Frustrating spins 1/2 and 1 on a sawtooth ring of 4 triangles

Sites 1, 3, 5, 7 have spin s = 1/2; sites 2, 4, 6, 8 have spin s = 1. H = Σ J Sᵢ·Sⱼ over 12 bonds:
J = 4 on 1–2, 3–4, 5–6, 7–8
J = 1 on 1–3, 1–7, 3–5, 5–7
J = x on 1–8, 2–3, 4–5, 6–7
As x rises from 0, bound the first point x* at which the ground state's total spin changes.

Bounds are rounded outwards (lower ones down, upper ones up), and the intercepts and slopes of the states' lines are rounded up. Percentages come from the printed bounds.

Write H = A + xB. For x ≤ 0, Lieb–Mattis applies to the sublattices {1,4,5,8} and {2,3,6,7}, of spins 2×1/2 + 2×1 = 3 and 2×1 + 2×1/2 = 3, so S = 0. Let E be the lowest energy with S = 0, and F that of the other 6 sectors. Certified diagonalization (<0.1 s) gives, at x = 0:
S | multiplets | energy ≥ | slope ⟨B⟩ ≤
0 | 30 | −16.308 | 1.103
1 | 72 | −16.198 | 0.690
2 | 76 | −15.977 | −0.144
3 | 52 | −10.871 | 0.669
The 3 sectors left out have energy ≥ −5.226.

Split B into solvable pieces:
  S₁·S₈ ≥ −(1/2)×(1 + 1) = −1; likewise S₂·S₃, S₄·S₅ and S₆·S₇
So B ≥ −4×1 = −4. By Weyl, F ≥ −16.198 − 4x while E's state at x = 0 gives E ≤ −16.307 + 1.103x, so x* ≥ 0.109/5.103 ≥ 0.0213.

E and F are concave, so they lie above their chords and below their states' lines ⟨A⟩ + x⟨B⟩. The spin holds while one of E's lines is under F's chords, and has changed once one of F's lines is under E's chords. A coarse scan first finds the spin changed at x = 0.5, so start there.
x = 0.5: E ≥ −16.042 with line −16.01 − 0.062x, and F ≥ −16.139 (S = 2) with line −15.883 − 0.51x.
  −16.307 + 1.103x minus F's chord is −0.109 at 0 and 0.3835 at 0.5, so x* ≥ 0.5×0.109/0.4925 ≥ 0.11.
  −15.883 − 0.51x minus E's chord is 0.425 at 0 and −0.096 at 0.5, so x* ≤ 0.5×0.425/0.521 ≤ 0.41.
x = 0.3: E ≥ −16.036 with line −16.036 + 0.004x, and F ≥ −16.052 (S = 2) with line −15.943 − 0.36x.
  −16.307 + 1.103x minus F's chord is −0.109 at 0 and 0.0759 at 0.3, so x* ≥ 0.3×0.109/0.1849 ≥ 0.17.
  −15.943 − 0.36x minus E's chord is 0.365 at 0 and −0.015 at 0.3, so x* ≤ 0.3×0.365/0.38 ≤ 0.29.
x = 0.2: E ≥ −16.094 with line −16.301 + 1.04x, and F ≥ −16.069 (S = 1) with line −16.188 + 0.599x.
  [0, 0.2] is safe: at worst, at 0.2, −16.093 < −16.069.
  −16.301 + 1.04x minus F's chord is −0.024 at 0.2 and 0.063 at 0.3, so x* ≥ 0.2 + 0.1×0.024/0.087 ≥ 0.227.
  −15.943 − 0.36x minus E's chord is 0.079 at 0.2 and −0.015 at 0.3, so x* ≤ 0.2 + 0.1×0.079/0.094 ≤ 0.285.
x = 0.25: E ≥ −16.042 with line −16.297 + 1.024x, and F ≥ −16.04 (S = 1) with line −16.182 + 0.575x.
  [0.2, 0.25] is safe: at worst, at 0.25, −16.041 < −16.040.
  −16.297 + 1.024x minus F's chord is −0.001 at 0.25 and 0.0622 at 0.3, so x* ≥ 0.25 + 0.05×0.001/0.0632 ≥ 0.250.
  −15.943 − 0.36x minus E's chord is 0.009 at 0.25 and −0.015 at 0.3, so x* ≤ 0.25 + 0.05×0.009/0.024 ≤ 0.269.
x = 0.26: E ≥ −16.0363 with line −16.0406 + 0.0171x, and F ≥ −16.0379 (S = 2) with line −15.9517 − 0.331x.
  −16.297 + 1.024x minus F's chord is −0.001 at 0.25 and 0.00714 at 0.26, so x* ≥ 0.25 + 0.01×0.001/0.00814 ≥ 0.2512.
  −15.9517 − 0.331x minus E's chord is 0.00755 at 0.25 and −0.00146 at 0.26, so x* ≤ 0.25 + 0.01×0.00755/0.00901 ≤ 0.2584.
x = 0.255: E ≥ −16.0365 with line −16.297 + 1.0218x, and F ≥ −16.0364 (S = 1) with line −16.1822 + 0.5721x.
  [0.25, 0.255] is safe: at worst, at 0.255, −16.03644 < −16.03640.
  −16.297 + 1.0218x minus F's chord is −0.000041 at 0.255 and 0.006568 at 0.26, so x* ≥ 0.255 + 0.005×0.000041/0.006609 ≥ 0.2550.
  −15.9517 − 0.331x minus E's chord is 0.000395 at 0.255 and −0.00146 at 0.26, so x* ≤ 0.255 + 0.005×0.000395/0.001855 ≤ 0.2561.
x = 0.2566: E ≥ −16.0363 with line −16.0409 + 0.0182x, and F ≥ −16.0367 (S = 2) with line −15.9523 − 0.3285x.
  −15.9517 − 0.331x minus E's chord is 0.000395 at 0.255 and −0.0003346 at 0.2566, so x* ≤ 0.255 + 0.0016×0.000395/0.0007296 ≤ 0.2559.

So 0.2550 ≤ x* ≤ 0.2559. The width is 0.35% of the lower end, and Weyl's bound reached 8.4% of that end. To first order in x, S = 2 would cross at (−15.977 + 16.308)/(1.103 + 0.144) ≈ 0.265. Classical spins start to cant near 0.444. Further diagonalization finds a ground state with S = 2 at x = 0.257, 0.5, 1, 1.5, 2, 3, 5 and 10.